Josephson array at offset charge 1/2 on the hexagonal diamond lattice: moment bootstrap

On the infinite hexagonal diamond lattice (puckered honeycomb layers, joined by axial bonds), each site has a phase θ and an integer charge n = −i∂/∂θ. A site has 3 layer bonds and 1 axial bond. With ν = n − 1/2 and θ_ij = θ_i − θ_j,
H = ½ Σ ν_i² − (1/8) Σ_layer cos θ_ij − (1/16) Σ_axial cos θ_ij.
Bound the ground-state energy per site, e.

Bounds and proved ranges are rounded outwards (lower ends down, upper ends up). Gaps come from the rounded bounds.

A first lower bound is an uncertainty relation. Let C + iS = (1/8) Σ_layer exp i(θ − θ_j) + (1/16) exp i(θ − θ_axial) around a site, so that C² + S² ≤ 49/256. For A = ν − i(3/4)S, A†A ≥ 0 reads ν² ≥ ¾C − (9/16)S². A site's energy is at least ½ν² − ½C ≥ (9/32)C² − (1/8)C − 441/8192, so e ≥ −0.068. Using instead ν² ≥ 1/4 and C ≤ 7/16 gives −3/32.

Trial states give the upper bounds 0.0575 from a mean-field product with ⟨n⟩ = 0.50 and |⟨exp iθ⟩| = 0.61; 0.0546 from a product of clusters of 4 sites.

The bootstrap works with the moments of a large periodic lattice's ground state, which stays a ground state when averaged over the space group, complex conjugation, the global phase and (θ, ν) → (−θ, −ν). Let 1 be a neighbour of site 0 across a layer bond and 2 be a neighbour across an axial bond, with a prime for another such neighbour, and average over the choices. Products are Weyl-ordered. Then
e = ½⟨ν²⟩ − (3/16)⟨cos(θ₀ − θ₁)⟩ − (1/32)⟨cos(θ₀ − θ₂)⟩.
Minimizing this under constraints that the ground state obeys gives a lower bound. For any operators O, the matrix ⟨O†O′⟩ is positive (positivity), and ⟨[H, O]⟩ = 0 (stationarity). As no O can lower the energy, the matrix G(O, O′) = ½⟨O†[H, O′] + O′†[H, O]⟩ is positive too (stability). For example,
⟨[H, ν₀ exp i(θ₀ − θ₁)]⟩ = −1/16 − (1/8)⟨cos(θ₁ − θ₁′)⟩ − (1/32)⟨cos(θ₁ − θ₂)⟩ − ⟨ν₀ν₁ cos(θ₀ − θ₁)⟩ + ⟨ν₀² cos(θ₀ − θ₁)⟩ + (1/16)⟨cos(2θ₀ − 2θ₁)⟩ + (1/8)⟨cos(2θ₀ − θ₁ − θ₁′)⟩ + (1/32)⟨cos(2θ₀ − θ₁ − θ₂)⟩ = 0
⟨[H, ν₀ exp i(θ₀ − θ₂)]⟩ = −1/32 − (3/16)⟨cos(θ₁ − θ₂)⟩ − ⟨ν₀ν₂ cos(θ₀ − θ₂)⟩ + ⟨ν₀² cos(θ₀ − θ₂)⟩ + (1/32)⟨cos(2θ₀ − 2θ₂)⟩ + (3/16)⟨cos(2θ₀ − θ₁ − θ₂)⟩ = 0
G(ν, ν) = (3/16)⟨cos(θ₀ − θ₁)⟩ + (1/32)⟨cos(θ₀ − θ₂)⟩
G(exp(iθ), exp(iθ)) = 1/2
G(ν exp(iθ), ν exp(iθ)) = 1/8 + (3/2)⟨ν²⟩ + (3/16)⟨cos(θ₀ − θ₁)⟩ + (1/32)⟨cos(θ₀ − θ₂)⟩
G(exp(iθ), ν exp(iθ)) = 1/4 + ⟨ν²⟩

The first rung is positivity for the operators 1, ν₀, and ν_j and exp ±iθ_0j for the 4 neighbours j of site 0. Later rungs add stationarity and stability, which grow with the moments in use, and these groups of operators (not counting any that the first rung has):
phases (17 operators): exp iθ within two steps
far (36 operators): ν and exp iθ_ij on bonds with an end within one step
two-step (36 operators): exp iθ_ik for two-step paths ijk that contain site 0
doubles (44 operators): exp 2iθ_ij on bonds at site 0, and exp ±i(θ_ji + θ_jk) for paths ijk that contain site 0
kicks (26 operators): exp iθ_i times 1, ν_i, ν_j or exp iθ_ij on the same bonds
currents (16 operators): ν_i exp ±iθ_ij there
integers: ⟨O†N(N − 1)O′⟩ is positive for phase factors O, as N = n₀ or n₀ + n_j is a whole number
Each dual certificate is checked in interval arithmetic. Its residual is controlled by a priori bounds from ⟨ν²⟩ ≤ 0.69, which holds because e is at most the energy of n = 0.

Each row keeps the earlier constraints. Where there was a choice, the first column shows the gap that each candidate would leave, and the best was taken. Gaps to 0.0546 are relative to the best trial state's gain over the state n = 0, which is 1/8 − 0.0546 = 0.0704.
gap if added | added | moments | largest matrix | e ≥ | gap | seconds (other candidates excluded)
– | first rung | 13 | 14 | −0.0496 | 148% | 0.01
phases 148%, far 142%, two-step 128%, doubles 123%, kicks 110%, currents 110%, integers 93%, stationarity 148%, stability 148% | integers | 61 | 14 | −0.0109 | 93% | 0.02
phases 93%, far 86%, two-step 79%, doubles 71%, kicks 43%, currents 41%, stationarity 92%, stability 93% | currents | 68 | 30 | 0.0257 | 41% | 0.03
phases 35%, far 33%, two-step 26%, doubles 36%, kicks 35%, stationarity 41%, stability 40% | two-step | 224 | 66 | 0.0362 | 26% | 0.2
phases 26%, far 25%, doubles 25%, kicks 26%, stationarity 26%, stability 26% | far | 327 | 102 | 0.0369 | 25% | 0.4
phases 25%, doubles 24%, kicks 25%, stationarity 24%, stability 25% | doubles | 561 | 146 | 0.0377 | 24% | 1
phases 24%, kicks 24%, stationarity 23%, stability 23% | stationarity | 561 | 146 | 0.0385 | 23% | 1
phases 23%, kicks 23%, stability 22% | stability | 792 | 146 | 0.0389 | 22% | 3
phases 22%, kicks 22% | phases | 792 | 146 | 0.0389 | 22% | 3
– | kicks | 818 | 146 | 0.0389 | 22% | 3
The last rung has 76 stationarity equations. Its gap is 100% without integers, 27% without currents, 25% without far, 24% without two-step, 24% without doubles, 23% without stability, 23% without stationarity and still 22% without kicks or without phases.

Some optimal moments of the first and last rungs follow. They are uncertified, and quantities at an optimum use their unrounded values. Extremizing a moment on the last rung, with the energy held below the best trial state's, proves a range for it. A dash marks a first-rung moment that isn't in e.
moment | first rung | last rung | proved range
⟨ν²⟩ | 0.073 | 0.269 | 0.255 to 0.320
⟨cos(θ₀ − θ₁)⟩ | 0.39 | 0.44 | 0.32 to 0.49
⟨cos(θ₀ − θ₂)⟩ | 0.38 | 0.41 | −0.15 to 0.52
⟨ν₀ν₁⟩ | – | −0.05 | −0.15 to 0.08
⟨cos(2θ₀ − 2θ₁)⟩ | – | 0.02 | −0.05 to 0.09
At the last optimum, G(exp(iθ), ν exp(iθ))² ≤ G(exp(iθ), exp(iθ)) G(ν exp(iθ), ν exp(iθ)) reads 0.519² ≤ 0.500 × 0.625. In all, 0.0389 ≤ e ≤ 0.0546.

With integers, currents, two-step, far and doubles added, at other Josephson couplings:
factor | e ≥ | trial state's e | ⟨ν²⟩
1/4 | 0.1053 | 0.1100 | 0.249 to 0.268
1/2 | 0.0843 | 0.0932 | 0.249 to 0.294
2 | −0.071 | −0.040 | 0.25 to 0.49
4 | −0.328 | −0.277 | 0.28 to 0.77